Casimir bounds for spins 2 on a polyhedron of 6 triangles and 6 quadrilaterals

All 11 sites have spin s = 2. H = Σ J Sᵢ·Sⱼ over 21 bonds:
J = 3 on 2–4, 2–9, 3–4, 3–9, 4–5, 4–6, 5–11, 6–11, 8–9, 8–11, 9–10, 10–11
J = 1 on 1–2, 1–5, 1–10, 2–3, 3–7, 5–6, 6–7, 7–8, 8–10
Bound E₀, the lowest of its 4.9×10⁷ energies, by splitting H into solvable pieces.

Bounds are rounded outwards (lower ones down, upper ones up). Gaps, the slack and its shares come from the printed numbers.

If H is a sum of pieces, E₀ is at least the sum of their lowest eigenvalues. S(A) sums the spins on the sites A, so S(A)² = Σ s(s+1) + 2Σ Sᵢ·Sⱼ. Two such spins of sizes a and b, coupled to c (written a ⊗ b → c), have S(A)·S(B) = [c(c+1) − a(a+1) − b(b+1)]/2. Images are under the 12 symmetries generated by (4 9)(5 10)(6 8), (1 7)(2 3)(5 6)(8 10) and (2 5)(3 6)(9 11).

Minimizing each bond, E₀ ≥ −9×2×(2 + 1) − 12×3×2×(2 + 1) = −270. That would need S₂·S(1,3,4,9) = −4×6 = −24, below its minimum −18.

A star is a site with some of its neighbours. A linear program shares the couplings among stars:
  0.5 S₂·S(1,3,4,9) ≥ −0.5×2×(8 + 1) = −9 [6 images]
  2.5 S₄·S(2,3,5,6) ≥ −2.5×2×(8 + 1) = −45; likewise S₉·S(2,3,8,10) and S₁₁·S(5,6,8,10)
  0.5 S₁·S(2,5,10) ≥ −0.5×2×(6 + 1) = −7; likewise S₇·S(3,6,8)
Pairs in several pieces get their full J: 2×0.5 = 1 on 1–2, 2–3; 2.5 + 0.5 = 3 on 2–4 (and pairs equivalent by symmetry). So E₀ ≥ −6×9 − 3×45 − 2×7 = −203. No weights do better: ⟨Sᵢ·Sⱼ⟩ = −14/3 on 1–2, 1–5, 1–10, 3–7, 6–7, 7–8; −13/3 on 2–3, 5–6, 8–10; −4.5 on 2–4, 2–9, 3–4, 3–9, 4–5, 4–6, 5–11, 6–11, 8–9, 8–11, 9–10, 10–11 obeys all such inequalities at this energy. But it makes S(2,3,4)² = 18 + 2×(−13/3 − 2×4.5) = −26/3, below its minimum 0.

Adding triangles:
  2.5 S₄·S(2,3,5,6) ≥ −2.5×2×(8 + 1) = −45; likewise S₉·S(2,3,8,10) and S₁₁·S(5,6,8,10)
  S₁·S(2,5,10) ≥ −2×(6 + 1) = −14; likewise S₇·S(3,6,8)
  0.25 S(2,3,4)² ≥ 0; likewise S(2,3,9)², S(4,5,6)², S(5,6,11)², S(8,9,10)² and S(8,10,11)²
Pairs in several pieces get their full J: 2×0.5 = 1 on 2–3; 2.5 + 0.5 = 3 on 2–4 (and pairs equivalent by symmetry). Subtract the squares' s(s+1) terms, 4.5×6 = 27. So E₀ ≥ −3×45 − 2×14 − 27 = −190. Bicliques such as S(1,4)·S(2,5) gain nothing.

S(A)², S(B)² and S(A)·S(B) commute, so mixed pieces are solvable too, bonded or not:
  3 S₄·S(2,3,5,6) + 0.25 S(2,3,5,6)² is least at 2 ⊗ 8 → 6: 3×(−18) + 0.25×72 = −36 [3 images]
  S₁·S(2,5,10) − 0.25 S(2,5,10)² is least at 2 ⊗ 6 → 4: (−14) − 0.25×42 = −24.5 [2 images]
  −0.5 S₂·S₆ ≥ −0.5×2×2 = −2; likewise S₂·S₈, S₃·S₅, S₃·S₁₀, S₅·S₈ and S₆·S₁₀
Pairs in several pieces get their full J: 2×0.5 = 1 on 2–3; 0.5 − 0.5 = 0 on 2–5, 2–6 (and pairs equivalent by symmetry). Subtract the squares' s(s+1) terms, 1.5×6 = 9. So E₀ ≥ −3×36 − 2×24.5 − 6×2 − 9 = −178.

Any state's mean energy bounds E₀ from above. A collinear state with 2, 3, 5, 6, 8, 10 down frustrates 2–3, 5–6, 8–10 and gives −12×12 − 6×4 + 3×4 = −156. In a coupled state Sᵢ acts as gᵢS(A) (projection theorem), with g = 1 at first. Joining A to B adds the energy K times the product S(A)·S(B), where K = Σ J gᵢgⱼ over the bonds between them:
  Align S(1,4,7,9) to 8: g = 1/4.
  Align S(2,3) to 4: g = 1/2, inner bonds 1×4 = 4.
  Align S(5,6,8,10) to 8: g = 1/4, inner bonds 2×1×4 = 8.
  S(5,6,8,10) with S₁₁, 8 ⊗ 2 → 6: product (42 − 72 − 6)/2 = −18, K = 4×3×(1/4) = 3, energy −54; g scales by (72 − 18)/42 = 9/7 and −2/7.
  S(2,3) with S(5,6,8,10,11), 4 ⊗ 6 → 10: product (110 − 20 − 42)/2 = 24, K = 0, energy 0; g scales by (20 + 24)/110 = 2/5 and 3/5.
  S(1,4,7,9) with S(2,3,5,6,8,10,11), 8 ⊗ 10 → 2: product (6 − 72 − 110)/2 = −88, K = 2×1×(1/5)×(1/4) + 4×1×(27/140)×(1/4) + 4×3×(1/5)×(1/4) + 4×3×(27/140)×(1/4) = 103/70, energy −4532/35.
So E₀ ≤ 4 + 8 − 54 − 4532/35 = −6002/35, with S = 2.

method | certified E₀ | relative gap to −174.96
21 bonds | ≥ −270.00 | 54%
+ 107 stars | ≥ −203.00 | 16%
+ 6 triangles | ≥ −190.00 | 8.6%
+ 9 bicliques | ≥ −190.00 | 8.6%
11 pieces as above | ≥ −178.00 | 1.7%
SDP, ⟨O†O⟩ ≥ 0 for O linear in the spins (10 moments, <0.1 s) | ≥ −234.01 | 34%
SDP, O quadratic (181 moments, 0.2 s) | ≥ −175.17 | 0.12%
collinear | ≤ −156.00 | 11%
coupled | ≤ −171.48 | 2.0%
matrix-product state (80 multiplets kept, S = 2, 4 s) | ≤ −174.96 | 0

Uncertified ⟨Sᵢ·Sⱼ⟩, averaged over images, in the matrix-product state (coupled state in brackets): −4.51 (−4.30) on 1–2, 3.93 (4.00) on 2–3, −4.44 (−4.38) on 2–4. The last split's slack, −174.96 + 178 = 3.04, divides among its pieces by how far their means in that state (from unrounded correlations) exceed their minima:
piece | mean | minimum | share with images
S₁·S(2,5,10) − 0.25 S(2,5,10)² | −23.86 | −24.5 | 42%
3 S₄·S(2,3,5,6) + 0.25 S(2,3,5,6)² | −35.60 | −36 | 39%
−0.5 S₂·S₆ | −1.907 | −2 | 18%
Rounding makes the shares total 99%.